Ising triangular-lattice fragment of five spins with a mode that reaches two spins

With Pauli matrices X, Y, Z, and no cut-off on the quanta, whose energy is the unit,
H = h + a†a + gV(a + a†), g = 1,
h = Z₁ + Z₂ + Z₃ + Z₄ + Z₅ + Z₁Z₂ + Z₂Z₃ + Z₃Z₄ + Z₃Z₅ + Z₄Z₅,
V = X₁ + X₃.
Enclose the lowest energy E.

Bounds, which may include a small safety margin, are rounded outwards (lower ones down, upper ones up). Gaps come from the printed numbers.

h has the lowest level −4.000. With |A|² = A†A, dropping |a + gV|² leaves h − V² ≥ −6.829, where
V² = 2 + 2X₁X₃.
The bound ignores the commutators
C = [h, V] = 2i(Y₁ + Y₃) + 2i(Y₁Z₂ + Z₂Y₃ + Y₃Z₄ + Y₃Z₅),
D = [V, C] = −4(Z₁ + Z₃) − 4(Z₁Z₂ + Z₂Z₃ + Z₃Z₄ + Z₃Z₅),
C†C = 24 + 16Z₂ + 8(Z₄ + Z₅) + 16Y₁Y₃ + 8(Z₂Z₄ + Z₂Z₅ + Z₄Z₅) + 16Y₁Z₂Y₃ + 8(Y₁Y₃Z₄ + Y₁Y₃Z₅) + 8(Y₁Z₂Y₃Z₄ + Y₁Z₂Y₃Z₅).

Eigenstates have ⟨[H, Va]⟩ = ⟨(C − V)a − gV²⟩ = 0. Adding cg times this and its adjoint turns the square into |a + g(1 − c)V − gcC|², and leaves h − g²[(1 + c²)V² − c(1 − c)D + c²C†C]. Its lowest level, a lower bound on E for any c, is at least −6.687 at c = 0.03, −6.623 at 0.05, −6.572 at 0.1, −6.673 at 0.15 and −6.922 at 0.2 (near the best of eleven values tried, 20 ms in all). For c = 0.1 the operator is
h − 1.01V² + 0.09D − 0.01C†C = −2.26 + 0.64(Z₁ + Z₃) + 0.84Z₂ + 0.92(Z₄ + Z₅) + 0.64(Z₁Z₂ + Z₂Z₃ + Z₃Z₄ + Z₃Z₅) − 2.02X₁X₃ − 0.16Y₁Y₃ − 0.08(Z₂Z₄ + Z₂Z₅) + 0.92Z₄Z₅ − 0.16Y₁Z₂Y₃ − 0.08(Y₁Y₃Z₄ + Y₁Y₃Z₅) − 0.08(Y₁Z₂Y₃Z₄ + Y₁Z₂Y₃Z₅).

The adiabatic bound works with the coordinate q = (a + a†)/2 instead. The zero-point energy of an oscillator of frequency κ gives a†a ≥ (1 − κ²)q² − (1 − κ)/2, and what is left can be minimized at each q. The lowest level of h + 2qV is concave in q, so it lies above its chords, and its slope is at most 4 in size. At q = 0, ±0.4, …, ±2.4 it is at least −4.001, −4.955, −6.162, −7.525, −8.974, −10.473, −12.001. With κ = 0.05 the worst piece is −2.978 − 3.7475q + 0.9975q² − 0.475, at q ≈ 1.878, so E ≥ −6.973. A finer and wider grid gives −6.969 at κ = 0.05, and a coherent state at q = 1.9 gives E ≤ −6.484.

Ritz gives −4.839 with 1 quantum, −5.409 with 2, −6.070 with 4, −6.474 with 8 and −6.5113592 with 16. From below, E ≥ x if every 32×32 pivot Fₙ = h + n − x − (n + 1)g²VFₙ₊₁⁻¹V is positive, where a completed square shows Fₙ ≥ n/2 for large n. With that and Ritz at 33 quanta, E is in [−6.5113633, −6.5113632] (90 ms). Relative to the shift from h's level (≈ 2.51) the gaps are 13% (square), 2.4% (commutator) and 18% (adiabatic).

uncertified means | h | V² | D | C†C
lowest level at c = 0 | −3.41 | 3.41 | 5.66 | 16.00
at c = 0.1 | −3.07 | 3.69 | 4.28 | 16.00
Ritz state, with ⟨a†a⟩ ≈ 3.5 | −2.98 | 3.73 | 3.92 | 16.00

As g varies, with the lower bounds on the left:
g | square | commutator (c) | adiabatic (κ) | E | coherent state
0.25 | −4.129 | −4.091 (0.15) | −4.290 (0.7) | [−4.080, −4.079] | −4.066
0.5 | −4.562 | −4.420 (0.15) | −4.717 (0.4) | [−4.377, −4.376] | −4.330
0.75 | −5.420 | −5.185 (0.1) | −5.517 (0.15) | [−5.107, −5.106] | −5.053
1 | −6.829 | −6.572 (0.1) | −6.969 (0.05) | [−6.512, −6.511] | −6.484
1.5 | −11.425 | −11.256 (0.05) | −11.718 (0.05) | [−11.227, −11.226] | −11.219
2 | −18.247 | −18.144 (0.03) | −18.625 (0) | [−18.127, −18.126] | −18.124